Bose–Hubbard model on the kagome bilayer at filling 1

Each site of the infinite kagome bilayer (one layer directly above the other) holds any number of bosons, n = b†b. A site has 4 in-plane bonds and 1 interlayer bond.
H = −Σ_in-plane K_ij − ½ Σ_interlayer K_ij + Σ u_i, with K_ij = b_i†b_j + h.c. and u = 4n(n − 1).
Bound e, the lowest energy per site at mean density ⟨n⟩ = 1.

Bounds and percentage ranges are rounded outwards (lower ends down, upper ends up). Gaps and other percentages come from the printed numbers.

Anderson's bound writes H as a sum of overlapping cluster Hamiltonians h, each at least its lowest level. Single bonds need no chemical potential here. Each h conserves N = Σ n, so small N can be diagonalized (levels at or near the minimum are rounded down, to certified floors). For the tail of large N, h is bounded by a sum of one-site floors, since ±K_ij ≤ n_i + n_j.
An in-plane bond has h = −K₁₂ + (2/9)(u₁ + u₂). On |1, 1⟩, |2, 0⟩ (symmetrized) it is [0, −2; −2, 16/9]. For N = 0…2 the lowest levels are 0, −1, −1.2998. For whole n the floor is (8/9)n² − (17/9)n ≥ 0.79n − 811/450 on each end, so h ≥ 0.79N − 811/225, which is at least −1.2345 from N = 3 on.
An interlayer bond has 1/2 times the h of an in-plane bond.
So e ≥ 2 × (−1.2998) + 1/2 × (−0.6499) ≥ −2.925.

For the star of bonds around a site, let h be 0.58u − 0.79n at the centre, plus the mean of 0.38u − 0.01n − 2K over its 4 in-plane neighbours, plus 0.04u + 0.06n − 0.25K for its interlayer neighbour. For N = 0…9 the lowest levels are 0, −1.499, −2.134, −2.556, −2.82, −2.95, −2.9597, −2.844, −2.604, −2.244, and none is below −1.765 from there to N = 12. For whole n the floor is 2.32n² − 5.36n ≥ n − 4.04 on the centre, 0.38n² − 0.8825n ≥ n − 2.245 on each of 4 tips and 0.16n² − 0.35n ≥ n − 2.84 on one tip, so h ≥ N − 15.86, which is at least −2.86 from N = 13 on. The stars add up to H with u replaced by u − 0.74n, so e ≥ 0.74 − 2.9597 ≥ −2.220.

Trial states bound e from above. The best Gutzwiller product of one-site states that was found has probabilities P(0), P(1), … ≈ 0.210, 0.594, 0.182, 0.014, <0.001, … with |⟨b⟩| = 0.91. From its unrounded amplitudes, on-site energy 1.8025 and hopping −3.7202 give e ≤ −1.917. Products of clusters of 2 sites, holding 1/4 of the in-plane bonds, give −1.935. Those of 3 sites, holding 1/2 of the in-plane bonds, give −1.961.

In the table, a cluster's bonds first have equal weights within a class, each with its share of its ends. Then each u, n and bond gets its own weight. The chemical potential is optimized for every entry. Sectors up to the listed N (lower for a row's smaller clusters) are certified one by one, on symmetric states, which hold the lowest level by Perron–Frobenius. A star's rim is the bonds among its tips. Gaps from the reweighted bounds to −1.961 are relative to T = 3.73, the size of the hopping energy in the cluster product.
clusters | sites | N ≤ | states in the largest sector | e ≥ (equal) | e ≥ (reweighted) | gap | seconds
bonds | 2, 2 | 24 | 13 | −2.925 | −2.925 | 26% | 0.2
triangles + interlayer bonds | 3, 2 | 6 | 7 | −2.592 | −2.589 | 17% | 0.08
4-rings | 4 | 8 | 45 | −2.622 | −2.622 | 18% | 0.05
stars | 6 | 13 | 797 | −2.230 | −2.220 | 6.9% | 0.9
stars with their rims | 6 | 13 | 1478 | −2.261 | −2.220 | 6.9% | 1

Once averaged over the lattice's symmetries, a state has the same ⟨n⟩, ⟨u⟩ and ⟨K⟩ throughout each class, and reweighting exploits that. The optimum of the equally weighted stars with their rims has these uncertified averages:
part | averages | its best share of the class's u or K
α: 1 site of degree 5 | ⟨n⟩ = 0.99, ⟨u⟩ = 1.66 | 0.56
β: 4 sites of degree 2 | ⟨n⟩ = 1.00, ⟨u⟩ = 1.55 | 0.40
γ: 1 site of degree 1 | ⟨n⟩ = 0.99, ⟨u⟩ = 1.23 | 0.04
4 in-plane bonds α–β | ⟨K⟩ = 1.68 | 0.97
1 interlayer bond α–γ | ⟨K⟩ = 1.62 | 1.00
2 in-plane bonds β–β | ⟨K⟩ = 1.77 | 0.03
After reweighting, ⟨u⟩ = 1.62 on sites, ⟨K⟩ = 1.71 on in-plane bonds and ⟨K⟩ = 1.67 on interlayer bonds. Leaving the weights of n, of u or of the bonds unoptimized gives −2.227, −2.253 or −2.253. With all weights free, also making equivalent sites agree on every P(n) up to n = 4 adds nothing visible. At the reweighted optimum (−2.220) the 6-site cluster has N = 6, and P(n) ≈ 0.192, 0.625, 0.174, 0.009, <0.001, … on a site of degree 5, against 0.207, 0.600, 0.180, 0.013, <0.001, … in the cluster product. Thus −2.220 ≤ e ≤ −1.961, and the Gutzwiller bound is too high by 1.1% to 8.2% of T.

With the hopping scaled by s, using reweighted stars with their rims:
s | e ≥ | Gutzwiller e ≤ | its largest |⟨b⟩|
1/4 | −0.096 (limited by the tail) | 0.000 | 0
1/2 | −0.531 | −0.289 | 0.73
3/4 | −1.301 | −1.029 | 0.86
5/4 | −3.204 | −2.875 | 0.93
3/2 | −4.226 | −3.874 | 0.95
2 | −6.331 | −5.943 | 0.97
As e is concave in s, the true hopping energy at s = 1 is at least (−6.331 + 1.961)/1 = −4.37 and at most (−1.961 + 0.531)/0.5 = −2.86.